Two unequal rooms joined by three doors

The hard box 0 < x < 5, 0 < y < 5 has a thin hard wall at x = 4, open for 0 < y < 1, 2 < y < 3 and 4 < y < 5. Bound the lowest levels of the continuum −∇².

Bounds, including those on the lowest level's shift, are rounded outwards (lower ones down, upper ones up). Gaps, percentages and the shift come from the printed numbers.

Without the wall, the first levels are 2π²/25 = 0.7896 and π²/5 = 1.974. With the doors shut, the first is 41π²/400 = 1.011634. At energy E, the mode sin qy with q = mπ/5 has κ = √(q² − E), and with unit value at the wall and zero at both ends, its slope drops there by D = κ(coth 4κ + coth κ).

Weinstein's method lowers the levels by relaxing ψ = 0 on the wall to the single condition ∫gψ dy = 0. Take g = 6 on (1, 1.25), 5 on (1.25, 1.75), 12 on (1.75, 2), 12 on (3, 3.25), 5 on (3.25, 3.75) and 6 on (3.75, 4), so that G = ∫g sin qy dy = [6 cos(q) − cos(5q/4) + 7 cos(7q/4) − 12 cos(2q) + 12 cos(3q) − 7 cos(13q/4) + cos(15q/4) − 6 cos(4q)]/q. At E = 0.978:

m | κ | D | G | G²/D ≤
1 | 0.7636857i | −7.973 | 11.512 | −16.62
3 | 1.6047 | 3.344 | 1.748 | 0.92
5 | 2.982 | 5.979 | −7.858 | 10.33
7 | 4.2856 | 8.573 | 3.748 | 1.64
9 | 5.568 | 11.14 | −2.051 | 0.38
11 | 6.840 | 13.68 | 2.341 | 0.41
13 | 8.108 | 16.22 | 1.828 | 0.21
15 | 9.373 | 18.75 | −5.020 | 1.35
17 | 10.636 | 21.27 | 2.633 | 0.33
19 | 11.897 | 23.79 | −0.222 | 0.01

The modes that the table skips have G = 0. The later terms add at most 0.66, for a total of at most −0.38. A negative total means that the constraint removes the one level below E, so λ₁ ≥ 0.978. From above, let ψ solve −∇²ψ = Eψ in each room. Across the doors it is piecewise linear, with 0 at the ends and 1 at 0.5, 3 at 2.5 and 1 at 4.5. Its transform is F = [4 sin(q/2) − 2 sin(q) − 6 sin(2q) + 12 sin(5q/2) − 6 sin(3q) − 2 sin(4q) + 4 sin(9q/2)]/q². At E = 0.991:

m | κ | D | F | F²D ≤
1 | 0.7721501i | −13.7645 | 1.79419 | −44.30
3 | 1.6006 | 3.337 | −0.641 | 1.38
5 | 2.980 | 5.975 | 2.0264 | 24.54
7 | 4.284 | 8.570 | −0.454 | 1.77
9 | 5.5666 | 11.133 | 0.8830 | 8.69
11 | 6.839 | 13.68 | −0.591 | 4.78
13 | 8.107 | 16.21 | 0.132 | 0.29
15 | 9.372 | 18.74 | −0.2252 | 0.96
17 | 10.635 | 21.27 | 0.020 | 0.01
19 | 11.896 | 23.79 | −0.005 | 0.01

The modes that the table skips have F = 0. The later terms add at most 1.13, for a total of at most −0.74. This has the sign of ∫|∇ψ|² − Eψ², so λ₁ ≤ 0.991. With several functions of each kind the sums become matrices, whose negative eigenvalues count the levels. The first row below starts afresh, with a constant g on each piece of wall and a single hat function in each door, and later rows subdivide these, most finely near the wall's tips.

functions g, ψ | λ₁ | λ₂ | λ₃ | λ₄ | λ₁'s gap/shift | time
2, 3 | 0.972 to 0.991 | 2.171 to 2.185 | 2.66 to 2.77 | 3.921 to 3.993 | 64% | 80 ms
8, 7 | 0.9787 to 0.9859 | 2.175 to 2.181 | 2.707 to 2.743 | 3.949 to 3.973 | 24% | 0.1 s
16, 17 | 0.9810 to 0.9829 | 2.176 to 2.178 | 2.719 to 2.729 | 3.956 to 3.963 | 6.4% | 0.2 s
36, 41 | 0.98185 to 0.98199 | 2.177 to 2.178 | 2.723 to 2.725 | 3.959 to 3.960 | 0.47% | 0.5 s

The shift of λ₁ from the shut room is 0.02964 to 0.02979, and the table divides by the first. That is 13% of what removing the wall would give, with 60% of it open.